Local-energy lower bounds in the S sector of charges −1, −1, +2 with masses 2, 1, 1

Particles 1, 2 and 3 have charges −1, −1, +2 and masses 2, 1, 1, and move in continuous space. With ħ = 1,
H = p₁²/4 + p₂²/2 + p₃²/2 − 2/r₁ − 2/r₂ + 1/r₁₂,
where r₁ and r₂ are measured from particle 3 and p₃ = −p₁ − p₂.
The S sector has L = 0 and even parity. Its continuum starts at E∞ = −4/3, the 1s energy of the pair (1, 3), whose reduced mass is 2/3. Bound the bottom E₁ of its spectrum from below without knowing any higher level, with gaps relative to the binding energy B = E∞ − E₁.

Bounds and the final range are rounded outwards (lower ends down, upper ends up). Gaps come from the printed numbers.

Barta's inequality. Take φ = exp(−S), which needn't be normalizable. Writing ψ = φf gives ⟨H⟩ = ∫ |φ|² Σᵢ|∇ᵢf|²/(2mᵢ) + ⟨Hφ/φ⟩, so E₁ is at least the infimum of the local energy Hφ/φ = V + Σᵢ(ΔᵢS − |∇ᵢS|²)/(2mᵢ). The poles of the potential V cancel if S's slope in each distance is exactly that pair's reduced mass times its attraction, here (2/3) × 2, 0.5 × 2 and −(2/3) × 1. That gives S₀ = (4/3)r₁ + r₂ − (2/3)r₁₂ and, with θᵢ the angle at particle i,
Hφ/φ = −8/3 + (4/9) cos θ₁ + (2/3) cos θ₂ − (4/3) cos θ₃.
This is least on a straight line, since a stationary triangle would need all three cosines' coefficients to share a strict sign. With particle 1, 2 or 3 in the middle it is −34/9, −38/9 or −2/9, so E₁ ≥ −38/9. Dropping the repulsion and p₃² gives −6, which is worse. From above, 140 Hylleraas terms give E₁ ≤ −1.7564, which sets the scale B ≈ 0.4231.

Cubic corrections. Take S = S₀ + P/(ℓ² + r₁² + r₂²) with ℓ = 2, where the cubic P leaves those slopes unchanged wherever two particles meet. Hφ/φ is concave in P, so the best P solves a convex problem. Its terms were dropped one at a time, always the one least missed on a sample of triangles. The table admits them in the reverse order, and gives the best bound so far:
term added | E₁ ≥ | gap/B
r₁₂² | −38/9 | 5.8
r₁(r₂² − r₁₂²) | −3.79 | 4.8
r₂³ | −3.22 | 3.5
r₁³ | −3.01 | 3.0
r₂(r₁² − r₁₂²) | −2.98 | 2.9
r₁₂³ | −2.97 | 2.9
[r₁r₂(r₁ + r₂ − r₁₂) + r₁₂(r₁² + r₂²)/2] | −2.571 | 1.9
r₁² | −2.541 | 1.9
r₂² | −2.474 | 1.7
r₁₂(r₁² − r₂²) | −2.469 | 1.7
With all the terms, ℓ = 0.3 gives −3.02, ℓ = 0.9 gives −2.662, ℓ = 4 gives −2.614 and ℓ = 10 gives −3.29.

Certificates. Clearing denominators turns Hφ/φ − E into a polynomial of degree 11, and its Bernstein coefficients are checked to be nonnegative on boxes of size and shape that cover all triangles, however large. With P's coefficients rounded, which can cost a little,
P = 1.3r₁₂² − 0.3r₂³ − 0.32r₁(r₂² − r₁₂²) proves E₁ ≥ −3.24;
P = 1.62r₁₂² − 0.813r₁³ − 0.784r₂³ − 0.599r₁₂³ − 0.858r₁(r₂² − r₁₂²) − 0.817r₂(r₁² − r₁₂²) + 1.07[r₁r₂(r₁ + r₂ − r₁₂) + r₁₂(r₁² + r₂²)/2] proves E₁ ≥ −2.574;
P = 0.64r₁² + 0.44r₂² + 1.5r₁₂² − 0.83r₁³ − 0.75r₂³ − 0.51r₁₂³ − 0.74r₁(r₂² − r₁₂²) − 0.72r₂(r₁² − r₁₂²) + 0.89[r₁r₂(r₁ + r₂ − r₁₂) + r₁₂(r₁² + r₂²)/2] proves E₁ ≥ −2.491. On a few triangles, the local energy of S₀ compares as follows with that for the last P, whose three parts use the unrounded slopes:
r₁, r₂, r₁₂ | Hφ/φ for S₀ | S's three slopes | V | terms linear in S | quadratic term | Hφ/φ
0.7, 1.4, 0.7 | −3.78 | 1.35, 0.647, −0.0923 | −2.86 | 3.59 | −2.66 | −1.93
0.7, 1.4, 1.4 | −2.31 | 1.34, 0.651, 0.216 | −3.571 | 3.547 | −2.173 | −2.197
0.7, 3.5, 2.8 | −3.78 | 1.36, 0.116, 0.343 | −3.07 | 3.10 | −1.45 | −1.42
0.7, 3.5, 4.2 | −0.22 | 1.47, 0.177, 0.207 | −3.19 | 3.25 | −1.61 | −1.55
1.4, 0.7, 0.7 | −4.22 | 0.992, 0.984, −0.0892 | −2.86 | 3.72 | −2.73 | −1.87
1.4, 2.1, 2.8 | −1.44 | 1.15, 0.397, 0.384 | −2.024 | 1.088 | −1.432 | −2.368
3.5, 1.4, 2.8 | −3.33 | 0.422, 0.965, 0.350 | −1.643 | 1.658 | −1.384 | −1.369
4.2, 5.6, 7 | −1.87 | 0.998, 0.291, 0.218 | −0.6905 | 0.2252 | −0.9824 | −1.4477

What holds the cubic bound down at ℓ = 2. The dual optimum (uncertified) is a distribution over the triangles where Hφ/φ is least. Each row merges nearby triangles and shows the heaviest:
weight | r₁, r₂, r₁₂
48% | 1.35, 1.50, 2.36
19% | 0.694, 0.694, ≈ 0 (flat)
16% | infinitely large, as 1.00 : 1.00 : ≈ 0 (flat)
9% | ≈ 0, 1.28, 1.28 (flat)
4% | infinitely large, as 1.00 : ≈ 0 : 1.00 (flat)
4% | 1.37, ≈ 0, 1.37 (flat)
< 1% | all others

Higher degrees. Take S = S₀ + P/(ℓ² + r₁² + r₂²)ⁿ, with P of degree 2n + 1 and ℓ from a coarse scan:
n | coefficients | ℓ | E₁ ≥ | gap/B | seconds
1 | 10 | 2 | −2.469 | 1.7 | 0.9
2 | 40 | 2 | −1.8561 | 0.24 | 5
3 | 98 | 1 | −1.7774 | 0.050 | 40
So −1.7774 ≤ E₁ ≤ −1.7564. The binding energy lies between 0.4230 and 0.4441.